Anticommuting sets for eight Majorana fermions with five couplings

The γᵢ are Hermitian, with γᵢγⱼ + γⱼγᵢ = 2δᵢⱼ, and act on 16 states, of both fermion parities. A string is a Hermitian product such as iγ₁γ₂, and squares to 1. Enclose the lowest eigenvalue E₀ of
  (a) H = −γ₁γ₂γ₃γ₆ + 2γ₁γ₂γ₃γ₇ + γ₁γ₂γ₆γ₇ + γ₁γ₃γ₄γ₅ + 2γ₃γ₆γ₇γ₈
  (b) H = −γ₁γ₂γ₃γ₆ − γ₁γ₂γ₃γ₇ + 2γ₁γ₂γ₆γ₇ − 2γ₁γ₃γ₄γ₅ − 2γ₃γ₆γ₇γ₈
  (c) H = −3γ₁γ₂γ₃γ₆ + 4γ₁γ₂γ₃γ₇ + 3γ₁γ₂γ₆γ₇ + 4γ₁γ₃γ₄γ₅ + 2γ₃γ₆γ₇γ₈
  (d) H = −2γ₁γ₂γ₃γ₆ − γ₁γ₂γ₃γ₇ − γ₁γ₂γ₆γ₇ − 3γ₁γ₃γ₄γ₅ + γ₃γ₆γ₇γ₈

Bounds are rounded outwards (lower ones down, upper ones up). Percentages come from the rounded numbers as printed.

(a) Giving each term its own lowest eigenvalue, E₀ ≥ −7. These terms anticommute:
  γ₁γ₂γ₃γ₆ with γ₁γ₂γ₃γ₇, γ₁γ₂γ₆γ₇
  γ₁γ₂γ₃γ₇ with γ₁γ₂γ₆γ₇
  γ₁γ₂γ₆γ₇ with γ₁γ₃γ₄γ₅
  γ₁γ₃γ₄γ₅ with γ₃γ₆γ₇γ₈
A sum Σ aP of mutually anticommuting strings squares to Σ a², so it is at least −√(Σ a²). Splitting the terms into such groups,
  γ₁γ₃γ₄γ₅ + 2γ₃γ₆γ₇γ₈ ≥ −√(1 + 4) = −√5
  −γ₁γ₂γ₃γ₆ + 2γ₁γ₂γ₃γ₇ + γ₁γ₂γ₆γ₇ ≥ −√(1 + 4 + 1) = −√6
and E₀ ≥ −√5 − √6 ≥ −4.6856.

For an upper bound, start from the uniform mixture with γ₁γ₂γ₃γ₇ = γ₃γ₆γ₇γ₈ = −1. With c = cos θ and s = sin θ, U = exp(iθG/2) has U†PU = cP + i·sPG if P anticommutes with G. Apply U in turn for
  G = iγ₆γ₇, c₁ = 15/17, s₁ = 8/17
  G = iγ₁γ₄γ₅γ₆γ₇γ₈, c₂ = 15/17, s₂ = −8/17
  G = iγ₃γ₆, c₃ = 12/13, s₃ = 5/13
Only products of the fixed strings have nonzero means in the starting state, so ⟨γ₁γ₂γ₃γ₆⟩ = s₁ = 8/17, ⟨γ₁γ₂γ₃γ₇⟩ = −c₁c₃ = −180/221, ⟨γ₁γ₂γ₆γ₇⟩ = −c₁s₃ = −75/221, ⟨γ₁γ₃γ₄γ₅⟩ = s₂c₃ = −96/221, ⟨γ₃γ₆γ₇γ₈⟩ = −c₂ = −15/17. This gives ⟨H⟩ = −8/17 + 2·(−180/221) − 75/221 − 96/221 + 2·(−15/17) = −1025/221 ≤ −4.6380.

Hence −4.6856 ≤ E₀ ≤ −4.6380, a gap of 1.0% of the trial energy's depth below the spectrum's mean (at 0). Numerically (uncertified) E₀ ≈ −4.6659, so the upper bound has 59% of the slack.

(b) Term by term, E₀ ≥ −8. Grouping the terms,
  −2γ₁γ₃γ₄γ₅ − 2γ₃γ₆γ₇γ₈ ≥ −√(4 + 4) = −2√2
  −γ₁γ₂γ₃γ₆ − γ₁γ₂γ₃γ₇ + 2γ₁γ₂γ₆γ₇ ≥ −√(1 + 1 + 4) = −√6
and E₀ ≥ −2√2 − √6 ≥ −5.2780.

Putting a = ⟨P⟩ gives Σ⟨P⟩² ≤ 1 on any such set. These inequalities can be added with weights, even where the sets overlap. The weighted sets
  4 × {γ₁γ₂γ₃γ₆, γ₁γ₂γ₃γ₇, γ₁γ₂γ₆γ₇}
  1 × {γ₁γ₂γ₆γ₇, γ₁γ₃γ₄γ₅}
  5 × {γ₁γ₃γ₄γ₅, γ₃γ₆γ₇γ₈}
add up to 4⟨γ₁γ₂γ₃γ₆⟩² + 4⟨γ₁γ₂γ₃γ₇⟩² + 5⟨γ₁γ₂γ₆γ₇⟩² + 6⟨γ₁γ₃γ₄γ₅⟩² + 5⟨γ₃γ₆γ₇γ₈⟩² ≤ 10. By Cauchy–Schwarz, with each squared coupling divided by its coefficient in that sum,
  ⟨H⟩² ≤ 10·(1/4 + 1/4 + 4/5 + 4/6 + 4/5) = 83/3,
so E₀ ≥ −5.2600.

For an upper bound, start from the uniform mixture with γ₁γ₃γ₄γ₅ = γ₁γ₂γ₃γ₆ = 1. Apply U in turn for
  G = iγ₁γ₄γ₅γ₆γ₇γ₈, c₁ = 21/29, s₁ = 20/29
  G = iγ₃γ₇, c₂ = 4/5, s₂ = 3/5
  G = iγ₆γ₇, c₃ = 21/29, s₃ = 20/29
Then ⟨γ₁γ₂γ₃γ₆⟩ = c₂c₃ = 84/145, ⟨γ₁γ₂γ₃γ₇⟩ = c₂s₃ = 16/29, ⟨γ₁γ₂γ₆γ₇⟩ = −s₂ = −3/5, ⟨γ₁γ₃γ₄γ₅⟩ = c₁c₂ = 84/145, ⟨γ₃γ₆γ₇γ₈⟩ = s₁ = 20/29. This gives ⟨H⟩ = −84/145 − 16/29 + 2·(−3/5) − 2·(84/145) − 2·(20/29) = −706/145 ≤ −4.8689.

Hence −5.2600 ≤ E₀ ≤ −4.8689, a gap of 8.0% of the trial energy's depth below the spectrum's mean (at 0). Numerically E₀ ≈ −5.0313, so the lower bound has 58% of the slack.

(c) Term by term, E₀ ≥ −16. Grouping the terms,
  4γ₁γ₃γ₄γ₅ + 2γ₃γ₆γ₇γ₈ ≥ −√(16 + 4) = −2√5
  −3γ₁γ₂γ₃γ₆ + 4γ₁γ₂γ₃γ₇ + 3γ₁γ₂γ₆γ₇ ≥ −√(9 + 16 + 9) = −√34
and E₀ ≥ −2√5 − √34 ≥ −10.3031.

For an upper bound, start from the uniform mixture with γ₁γ₃γ₄γ₅ = γ₁γ₂γ₃γ₇ = −1. Apply U in turn for
  G = iγ₆γ₇, c₁ = 4/5, s₁ = 3/5
  G = iγ₂γ₃γ₄γ₅γ₆γ₇, c₂ = 24/25, s₂ = 7/25
  G = iγ₁γ₄γ₅γ₆γ₇γ₈, c₃ = 12/13, s₃ = 5/13
Then ⟨γ₁γ₂γ₃γ₆⟩ = s₁c₂ = 72/125, ⟨γ₁γ₂γ₃γ₇⟩ = −c₁c₂ = −96/125, ⟨γ₁γ₂γ₆γ₇⟩ = −s₂c₃ = −84/325, ⟨γ₁γ₃γ₄γ₅⟩ = −c₂c₃ = −288/325, ⟨γ₃γ₆γ₇γ₈⟩ = −c₂s₃ = −24/65. This gives ⟨H⟩ = −3·(72/125) + 4·(−96/125) + 3·(−84/325) + 4·(−288/325) + 2·(−24/65) = −3204/325 ≤ −9.8584.

Hence −10.3031 ≤ E₀ ≤ −9.8584, a gap of 4.5% of the trial energy's depth below the spectrum's mean (at 0). Numerically E₀ ≈ −10.0152, so the lower bound has 65% of the slack.

(d) Term by term, E₀ ≥ −8. Grouping the terms,
  −3γ₁γ₃γ₄γ₅ + γ₃γ₆γ₇γ₈ ≥ −√(9 + 1) = −√10
  −2γ₁γ₂γ₃γ₆ − γ₁γ₂γ₃γ₇ − γ₁γ₂γ₆γ₇ ≥ −√(4 + 1 + 1) = −√6
and E₀ ≥ −√6 − √10 ≥ −5.6118.

For an upper bound, start from the uniform mixture with γ₁γ₃γ₄γ₅ = γ₁γ₂γ₃γ₆ = 1. Apply U in turn for
  G = iγ₆γ₇, c₁ = 15/17, s₁ = 8/17
  G = iγ₁γ₄γ₅γ₆γ₇γ₈, c₂ = 24/25, s₂ = −7/25
  G = iγ₃γ₇, c₃ = 40/41, s₃ = −9/41
Then ⟨γ₁γ₂γ₃γ₆⟩ = c₁c₃ = 600/697, ⟨γ₁γ₂γ₃γ₇⟩ = s₁ = 8/17, ⟨γ₁γ₂γ₆γ₇⟩ = −c₁s₃ = 135/697, ⟨γ₁γ₃γ₄γ₅⟩ = c₂c₃ = 192/205, ⟨γ₃γ₆γ₇γ₈⟩ = s₂ = −7/25. This gives ⟨H⟩ = −2·(600/697) − 8/17 − 135/697 − 3·(192/205) − 7/25 ≤ −5.4756.

Hence −5.6118 ≤ E₀ ≤ −5.4756, a gap of 2.5% of the trial energy's depth below the spectrum's mean (at 0). Numerically E₀ ≈ −5.5030, so the lower bound has 80% of the slack.